Bounds on the magnetization of the depleted Kondo model on the dimerized chain at n = 1

Spin-½ electrons move on an infinite one-dimensional lattice with sites A and B in each cell. Each site i of kind B also has a localized spin ½, labelled i′. Each cell's bonds, with the far end's cell offset in brackets, are of two types:
  α (strong): A–B, with t = 1
  β (weak): B–A(1), with t = 0.3
Each site has two bonds.

  H = −Σ_bonds t T_ij + Σ_sites J_K S_i·S_i′,

with T_ij = Σ_σ (c†_iσ c_jσ + h.c.) and S_i the spin at i. Here J_K = 0 on A; J_K = −4 on B. There is n = 1 electron per site. Let m be twice the total Sᶻ per site, and e(m) the lowest energy per site at that m. How large can m be in a ground state, with and without a field term −b m?

Bounds are rounded outwards (lower ones down, upper ones up), and the lines' intercepts down; a tiny safety margin can shift even round values. Percentages come from the printed numbers, and the percentage of saturation is rounded up.

Lower bounds come from Anderson's argument. In a symmetry-averaged state equivalent terms have equal means, so one cell of H − 2bSᶻ has the same mean as any cluster operator h with the same total coefficient for each type of term. That mean is at least the lowest level of h over all particle numbers. The coefficients are optimized on the sites A0 B0 A1, and then on A0 B0 A1 B1 A2, there with T_ij and S_i·S_j allowed on further pairs, in 1 s a point. Sites are named by position, so B1 is site B of cell 1. Upper bounds are from matrix-product states of bond dimension up to 56. The gap between the two is given relative to the energy 0.7084 that the lowest trial state gains over uncorrelated sites, filled at random so as to minimize just the on-site terms. These have energy −0.5000.

At m = 1/6, with sites numbered from 1 as listed, the coefficients on three sites, at b = 0, round to
  h = −T_12 − 0.3 T_23 − 4 S_2·S_2′.
With 0, 1, 2, … electrons the lowest levels are about 0.00, −1.66, −2.452, −2.452, −2.452, −1.66, 0.00. The proved minimum gives e ≥ −2.4520/2 = −1.2260.

At m = 7/6, the coefficients on three sites, at b = 0.936, round to
  h = −T_12 − 0.3 T_23 − 4 S_2·S_2′ − 1.466 Sᶻ_1 − 0.406 Sᶻ_3 − 1.872 Sᶻ_2 − 1.872 Sᶻ_2′.
The levels are about −0.94, −3.47, −3.784, −3.808, −3.784, −3.47, −0.94. The proved minimum gives e ≥ [−3.8081 + 0.936 × 7/3]/2 ≥ −0.8121.

The table's other lower bounds, including all those on 5 sites, come from separate certificates that are not shown. Unless stated otherwise, what follows uses the better lower bound in each row. Full polarization is m = 3/2. Each certificate holds at every m, as a line of slope b below e(m).
m | lower bound, 3 sites | lower bound, 5 sites | upper bound | gap | the better bound's line
0 | −1.2260 | −1.2117 | −1.2084 | 0.47% | −1.2117
1/6 | −1.2260 | −1.2117 | −1.2084 | 0.47% | −1.2117
1/2 | −1.2260 | −1.2116 | −1.2084 | 0.45% | −1.2156 + 0.008m
5/6 | −1.1095 | −1.0522 | −1.0341 | 2.6% | −1.5631 + 0.613m
1 | −0.9681 | −0.9392 | −0.9233 | 2.2% | −1.6582 + 0.719m
7/6 | −0.8121 | −0.8071 | −0.7935 | 1.9% | −1.8816 + 0.921m
The fully polarized state is a single product state, with e(3/2) = −0.5 exactly.

Without a field, no line may lie above a trial energy at the ground state's m. Here the state with m = 0 reaches −1.2084, so m ≤ (−1.2084 + 1.5631)/0.613 ≤ 0.58. That is 39% of saturation at most. By convexity and spin reversal e(0) is the minimum, so full polarization costs at least −0.5000 + 1.2084 = 0.7084 and at most −0.5000 + 1.2117 = 0.7117 per site. To beat the state with m = 7/6, saturation needs b ≥ (−0.5000 + 0.7935)/(1/3) ≥ 0.880.

In a field, m minimizes e − bm. A line a + sm and a trial value Φ of e − bm then require a + (s − b)m ≤ Φ.
  At b = 0.2 the state with m = 1/2 reaches −1.3084, so m ≥ (−1.3084 + 1.2117)/(0 − 0.2) ≥ 0.48 and m ≤ (−1.3084 + 1.5631)/(0.613 − 0.2) ≤ 0.62.
  At b = 0.4 the state with m = 1/2 reaches −1.4084, so m ≥ (−1.4084 + 1.2156)/(0.008 − 0.4) ≥ 0.49 and m ≤ (−1.4084 + 1.5631)/(0.613 − 0.4) ≤ 0.73.
  At b = 0.6 the state with m = 5/6 reaches −1.5341, so m ≥ (−1.5341 + 1.2156)/(0.008 − 0.6) ≥ 0.53 and m ≤ (−1.5341 + 1.6582)/(0.719 − 0.6) ≤ 1.05.
  At b = 0.7 the state with m = 1 reaches −1.6233, so m ≥ (−1.6233 + 1.5631)/(0.613 − 0.7) ≥ 0.69 and m ≤ (−1.6233 + 1.8816)/(0.921 − 0.7) ≤ 1.17.

Convexity also brackets the field that holds a given m between chords (lower limits under 0.01 are left out):
  m = 1/6: b ≤ (−1.2084 + 1.2117)/(1/3) ≤ 0.01
  m = 1/2: b ≤ (−1.0341 + 1.2116)/(1/3) ≤ 0.54
  m = 5/6: b ≥ (−1.0522 + 1.2084)/(1/3) ≥ 0.46 and b ≤ (−0.9233 + 1.0522)/(1/6) ≤ 0.78
  m = 1: b ≥ (−0.9392 + 1.0341)/(1/6) ≥ 0.56 and b ≤ (−0.7935 + 0.9392)/(1/6) ≤ 0.88
  m = 7/6: b ≥ (−0.8071 + 0.9233)/(1/6) ≥ 0.69 and b ≤ (−0.5000 + 0.8071)/(1/3) ≤ 0.93